Young-diagram inequalities for the SU(4) three-leg ladder

For each n ∈ ℤ, the sites aₙ, bₙ and cₙ have four states (colours), P swaps two sites, and

H = Σₙ [2 [P(aₙ, aₙ₊₁) + P(bₙ, bₙ₊₁) + P(cₙ, cₙ₊₁)] + P(aₙ, bₙ) + P(bₙ, cₙ)].

Bound the ground-state energy per cell, e, in exact rationals.

Bounds are rounded outwards (lower ones down, upper ones up), but values after ≈ are rounded to the nearest. The gap and percentages come from the printed bounds.

Averaged over n, let x = ⟨P(aₙ, aₙ₊₁) + P(cₙ, cₙ₊₁)⟩/2, y = ⟨P(bₙ, bₙ₊₁)⟩ and z = ⟨P(aₙ, bₙ) + P(bₙ, cₙ)⟩/2, so that e = 4x + 2y + 2z. A block here is two groups of sites, with one coupling inside each and one between them. The sum P(A) of all swaps in a group equals Σ(column − row) over the boxes of its Young diagram, which has at most four rows and is written by row lengths. The swaps across are P(A; B) = P(A ∪ B) − P(A) − P(B), and α⊗β → γ gives the diagrams of A, B and A ∪ B. A block's lowest level, averaged over its images under the lattice's symmetries, is a linear inequality on the means, and a linear program combines these.

Single bonds give x ≥ −1, y ≥ −1 and z ≥ −1, so e ≥ −4 − 2 − 2 = −8. Such blocks of three or four gain nothing in x, y and z alone.

Blocks of five sites:
- P(b₁, a₂, c₂, b₃; b₂) is least for [211]⊗[1] → [2111], at −5 + 2 = −3, so y + z ≥ −3/2 (the last optimum had −2).
Then e = 4x + 2(y + z) ≥ −4 − 3 = −7. An optimal point is x = −1, y = −1, z = −1/2. Such blocks of six gain nothing in x, y and z alone.

Bring in the uncoupled p = ⟨P(aₙ, bₙ₊₁) + P(bₙ, aₙ₊₁) + P(bₙ, cₙ₊₁) + P(cₙ, bₙ₊₁)⟩/4 and q = ⟨P(aₙ, aₙ₊₂) + P(cₙ, cₙ₊₂)⟩/2, which must cancel in the end:
- 2P(b₁, a₂, a₃; a₁, b₂) − P(a₁, b₂) is least for [111]⊗[2] → [2111], at 2(−5 + 3 − 1) − 1 = −7, tied with [21]⊗[11] → [2111] and [21]⊗[2] → [221], so 2x + 2y + 4z + p + 2q ≥ −7.
- 3P(a₁, b₂, a₃; a₂) − P(a₁, b₂, a₃) is least for [111]⊗[1] → [1111], at 3(−6 + 3) − (−3) = −6, tied with [21]⊗[1] → [211] and [3]⊗[1] → [31], so 6x + 3z − 2p − q ≥ −6.
- 2P(a₁, a₃; a₂) − P(a₁, a₃) is least for [11]⊗[1] → [111], at 2(−3 + 1) − (−1) = −3, tied with [2]⊗[1] → [21], so 4x − q ≥ −3.
Then e = (4/11)(2x + 2y + 4z + p + 2q) + (2/11)(6x + 3z − 2p − q) + (6/11)(4x − q) + (14/11)y ≥ −28/11 − 12/11 − 18/11 − 14/11 = −72/11 ≈ −6.5455. An optimal point is x = −10/11, y = −1, z = −5/11, p = −1/11, q = −7/11.

All two-group blocks of up to six among seven consecutive sites (ordered a₁, b₁, c₁, a₂, …), with 10 unknowns, stay at −72/11. The uncoupled p and q were picked with hindsight, by trying subsets of the means in this program's certificate.

From above, take products of antisymmetrized blocks. A swap is −1 inside one, and between blocks its mean is the chance of equal colours. Periods of 1, 2, 3 and 4 cells were searched.
- Single sites, repeated every two cells: give colour 1 to a₁, c₁, b₂ and colour 2 to b₁, a₂, c₂. Then x = 0, y = 0 and z = 0, so e ≤ 0.
- Pairs, repeated every four cells: antisymmetrize a₁a₂ in colours {1, 2}, b₁b₂ in colours {3, 4}, c₁c₂ in colours {1, 2}, a₃a₄ in colours {3, 4}, b₃b₄ in colours {1, 2} and c₃c₄ in colours {3, 4}. Then x = (−4×1 + 4×0)/8 = −1/2, y = (−2×1 + 2×0)/4 = −1/2 and z = 0, so e ≤ −3.
- Up to four sites, repeated every four cells: antisymmetrize a₁a₂ in colours {1, 2}, b₁c₁b₂c₂ in a singlet, a₃a₄ in colours {3, 4} and b₃c₃b₄c₄ in a singlet. Then x = (−4×1 + 2×0 + 2×1/4)/8 = −7/16, y = (−2×1 + 2×1/4)/4 = −3/8 and z = (4×1/4 − 4×1)/8 = −3/8, so e ≤ −13/4 = −3.25.

Numerically, weighted clusters of 8 sites certify e ≥ −6.205 (0.8 s for the best cluster tried), and a matrix-product state of bond dimension 32 certifies e ≤ −4.323 (19 s). The gap between the rational bounds −72/11 and −13/4 is 3.30, about 52% of the best upper bound's depth below the infinite-temperature energy of 2.

The matrix-product state has x = −0.666, y = −0.592, z = −0.239, p = 0.178 and q = −0.063 (uncertified).

With coupling J on the z bonds, e = 4x + 2y + 2Jz. Leaving out the uncoupled pairs, the inequalities above give:

J | optimal x, y, z | e ≥
0 to 1 | −1, −1, −1/2 | −6 − J
1 to 8 | −1, −1/2, −1 | −5 − 2J